Gap of a valence-bond solid of spin 5/2

An infinite chain repeats the sites A, B, of spins 5/2, 5/2. H = Σhᵢ has P(5) on AB and P(2) + 2P(3) + 3P(4) + 4P(5) on BA, where P(J) projects two neighbours on total spin J. Bound the bulk gap Δ.

All bounds are rounded outwards (lower ones down, upper ones up). The percentage width comes from the printed bounds, as does the percentage after “at least”, which is rounded down.

The ground state Ω has n = 1, 4 spin-½ singlets on AB, BA, which caps J at 4, 1, and is unique by the AKLT argument. With x = Sᵢ·Sᵢ₊₁:
AB: J = 0, 1, 2, 3, 4, 5 has x = −35/4, −31/4, −23/4, −11/4, 5/4, 25/4
BA: J = 0, 1, 2, 3, 4, 5 has x = −35/4, −31/4, −23/4, −11/4, 5/4, 25/4, so h = −(4x + 35)(4x + 31)(112x³ − 808x² + 1931x − 16490)/7257600

Upper bounds. The single mode ΣuᵢSᵢᶻΩ is orthogonal to Ω. Sᵢᶻ raises a bond's total spin J by at most 1, so the bond costs K|uᵢ − uᵢ₊₁|², with K the product of the top J's probability, the mean squared matrix element and the first penalty. Correlations are ⟨SᵢᶻSⱼᶻ⟩ = (Sᵢ+1)(Sⱼ+1)/3 times −n/(n+2) for each bond between.
bond | J: probability | squared element | K | −n/(n+2)
AB | 0: 1/15, 1: 14/75, 2: 4/15, 3: 7/25, 4: 1/5 | 4 → 5: 55/108 | 11/108 | −1/3
BA | 0: 5/12, 1: 7/12 | 1 → 2: 16/9 | 28/27 | −2/3
For uᵢ = (−1)ⁱ a cell has energy 41/9 and squared norm 21, so Δ ≤ 41/189. Optimizing a plane wave that alters Ω's matrix-product tensors on 1, 2, 3 sites (13, 112, 368 parameters, 1 s) gives Δ ≤ 0.164, 0.135, 0.1320 at a phase per cell of 0. On 2 sites, waves with Sᶻ = 0, 1, 2 give 0.135, 0.135, 0.370.

On three sites the penalized spins of the two bonds overlap by 6j symbols. The lowest sectors of h₁ + h₂ with several states in which both bonds can be penalized:
sites | total spin | bond spins | overlaps | least nonzero level
ABA | 5/2 | 5 × 2,3,4,5 | [[5√55/84,5√77/252,√11/84,1/252]] | 0.5364
ABA | 7/2 | 5 × 2,3,4,5 | [[5√33/42,√77/21,1/7,1/42]] | 1764E⁵ − 19404E⁴ + 77827E³ − 136807E² + 95826E − 14256 = 0, E = 0.1994
ABA | 9/2 | 5 × 2,3,4,5 | [[√3003/84,√65/12,√91/28,1/12]] | 504E⁴ − 5544E³ + 21821E² − 35957E + 20463 = 0, E = 1.254
ABA | 11/2 | 5 × 3,4,5 | [[√182/18,√14/6,2/9]] | 162E³ − 1620E² + 5267E − 5532 = 0, E = 2.346
ABA | 13/2 | 5 × 4,5 | [[√3/2,1/2]] | 7/2
BAB has the same least levels as ABA.
Over all sectors, listed or not, the nonzero levels are at least 0.1994 on ABA and BAB. As H² ≥ Σ(hᵢ + hᵢ₊₁)² − Σhᵢ², and h² is at most its largest weight times h, H² ≥ γH holds with γ, set by BA, equal to 0.1994 + 0.1994 − 4, which is not positive.

Lower bounds. Let εₘ be the least nonzero level of m consecutive terms with open ends. Terms more than 1 apart commute, so their products are ≥ 0, and ‖h‖ ≤ 4. Squaring the block and adding its translates, as Knabe did, then gives Δ ≥ (mεₘ − 4)/(m − 1), which no length below makes positive. More flexibly, a semidefinite program makes Σᵢⱼhᵢhⱼ/(m − |i − j|) − γΣhᵢ/m + Y⊗1 − 1⊗Y ≥ 0 on the block, where Y acts on the excited states of m − 1 terms, within each total spin. Over all translates Y cancels and only distant products are missing, so H² ≥ γH and Δ ≥ γ.
m | largest matrix | εₘ ≥ | its total spin and sites | unknowns in Y | γ | seconds
2 | 6 | 0.1994 | 7/2, ABA | 5 | fails (≈ −0.69) | 0.05
3 | 24 | 0.1811 | 3, ABAB | 118 | 0.0196 | 0.3
4 | 120 | 0.1636 | 7/2, ABABA | 2701 | 0.1220 | 11

What mattered at m = 3. Each version of that inequality is limited by a worst block state (uncertified), whose products at distance 0, 1, … add up to about the best γ, in units of its energy. With Y = 0 it has 26, 48, 26% of its energy on successive terms, whereas Y forces equal shares, on average over where the block starts.
version | % of its energy in the leading parts of h | products by distance | γ
Y = 0 | AB(5): 52, BA(2): 37, BA(3): 10, BA(4): 1, the rest: <1 | 1.115, −1.382, 0.054 | none
no products beyond distance 1 | AB(5): 54, BA(2): 34, BA(3): 11, BA(4): 1, the rest: <1 | 1.120, −1.540 | none
full | AB(5): 56, BA(2): 40, BA(3): 4, the rest: <1 | 1.0451, −1.1224, 0.0969 | 0.0196

So 0.1220 ≤ Δ ≤ 0.1320, a width of 7.6% of the upper bound. The bound from the best explicit u above is too high by at least 64%.